Counting the levels of AlHe¹⁴⁺ under −7.03125 at R = 0.8

An electron in ℝ³ has H = −½Δ − 13/r_A − 2/r_B in atomic units, with A and B fixed 0.8 apart. How many states, not counting spin, lie below E = −7.03125?

Intervals for energies are rounded outwards (lower ends down, upper ends up). The percentage comes from the printed numbers.

The united atom, of charge 15, has n < 4 there, or 1 + 4 + 9 = 14 states. The classical phase space holds 20.3. None of this is a proof.

With ξ = (r_A+r_B)/0.8, η = (r_B−r_A)/0.8 and axial angular momentum ±m, 2r_Ar_B(H + 7.03125) splits into
X = −∂(ξ²−1)∂ + m²/(ξ²−1) + 2.25(ξ²−1) − 12ξ and Y = −∂(1−η²)∂ + m²/(1−η²) + 2.25(1−η²) − 8.8η.
Its positive prefactor keeps the number of negative directions, so each pair of eigenvalues with αᵢ + βⱼ < 0 is one level under −7.03125, whose united-atom name has l = j+m and n = i+l+1. On Laguerre and Legendre series X and Y are diagonal plus squares. Dropping all squares gives αᵢ ≥ 3(2i+m+1) − m²/4 − 24 and βⱼ ≥ l(l+1) − 8.8. Keeping the squares among the first N and L coefficients raises these floors, and setting the other coefficients to zero gives ceilings. That brackets the number of levels at each m:
N | L | m=0 | m=1 | m=2 | m≥3 | states | time
0 | 0 | 0–19 | 0–14 | 0–8 | 0–4 | 0–71 | 1 ms
2 | 3 | 5–16 | 3–9 | 1–2 | 0 | 13–38 | 10 ms
3 | 5 | 8–10 | 4 | 1 | 0 | 18–20 | 10 ms
4 | 7 | 8–9 | 4 | 1 | 0 | 18–19 | 10 ms
5 | 9 | 8 | 4 | 1 | 0 | 18 | 20 ms

Here are the eigenvalues, each certified to a unit in its last place, and the last β with which each α has a negative sum. All of them grow with m, so the first empty m ends the list.
m = 0: α = −14.8, −9.5, −2.6, 6.9, …; β = −4.3, 3.7, 8.8, 14.0, 21.6, …. −14.8 pairs up to 14.0 (1sσ to 4fσ); −9.5 pairs up to 8.8 (2sσ to 4dσ); −2.6 pairs up to −4.3 (3sσ).
m = 1: α = −14.2, −7.2, 1.4, …; β = 0.5, 7.6, 13.8, 21.6, …. −14.2 pairs up to 13.8 (2pπ to 4fπ); −7.2 pairs up to 0.5 (3pπ).
m = 2: α = −13.2, −4.8, …; β = 6.1, 13.5, …. −13.2 pairs up to 6.1 (3dδ).
m = 3: α = −12.0, …; β = 12.9, …. No sum is negative.
That makes exactly 8 + 2×(4 + 1) = 18 states.

Compared with the united atom, 4fπ, 4dσ and 4fσ have sunk below −7.03125. As 18 > 14, merging the nuclei, which does bound the ground state from below, fails for excited ones. The last level in is 4fπ, in [−7.237, −7.236], and the first out is 4fδ, in [−6.934, −6.933]. Phase space was 13% too high.

At R = 1.6, X's last terms become 9(ξ²−1) − 24ξ, and Y's 9(1−η²) − 17.6η.
m = 0: α = −22.1, −13.2, −0.3, 15.6, …; β = −9.9, 4.1, 14.4, 19.7, 26.3, …. −22.1 pairs up to 19.7 (1sσ to 4fσ); −13.2 pairs up to 4.1 (2sσ, 3pσ); −0.3 pairs up to −9.9 (3sσ).
m = 1: α = −19.13, −7.71, 6.84, …; β = −2.03, 10.48, 19.18, …. −19.13 pairs up to 10.48 (2pπ, 3dπ); −7.71 pairs up to −2.03 (3pπ).
m = 2: α = −15.7, −2.3, …; β = 6.2, 17.5, …. −15.7 pairs up to 6.2 (3dδ).
m = 3: α = −12.0, …; β = 15.1, …. No sum is negative.
That makes exactly 7 + 2×(3 + 1) = 15 states. From R = 0.8, the list loses 4fπ and 4dσ.

At R = 3.2, X's last terms become 36(ξ²−1) − 48ξ, and Y's 36(1−η²) − 35.2η.
m = 0: α = −39.4, −19.2, 5.3, 33.3, …; β = −21.4, 4.6, 26.6, 41.4, …. −39.4 pairs up to 26.6 (1sσ to 3dσ); −19.2 pairs up to 4.6 (2sσ, 3pσ); 5.3 pairs up to −21.4 (3sσ).
m = 1: α = −30.5, −7.9, 18.5, …; β = −7.5, 16.7, 36.3, …. −30.5 pairs up to 16.7 (2pπ, 3dπ); −7.9 pairs up to −7.5 (3pπ).
m = 2: α = −21.4, 3.4, …; β = 6.6, 28.9, …. −21.4 pairs up to 6.6 (3dδ).
m = 3: α = −12.0, …; β = 20.9, …. No sum is negative.
That makes exactly 6 + 2×(3 + 1) = 14 states. From R = 0.8, the list loses 4fπ, 4fσ and 4dσ.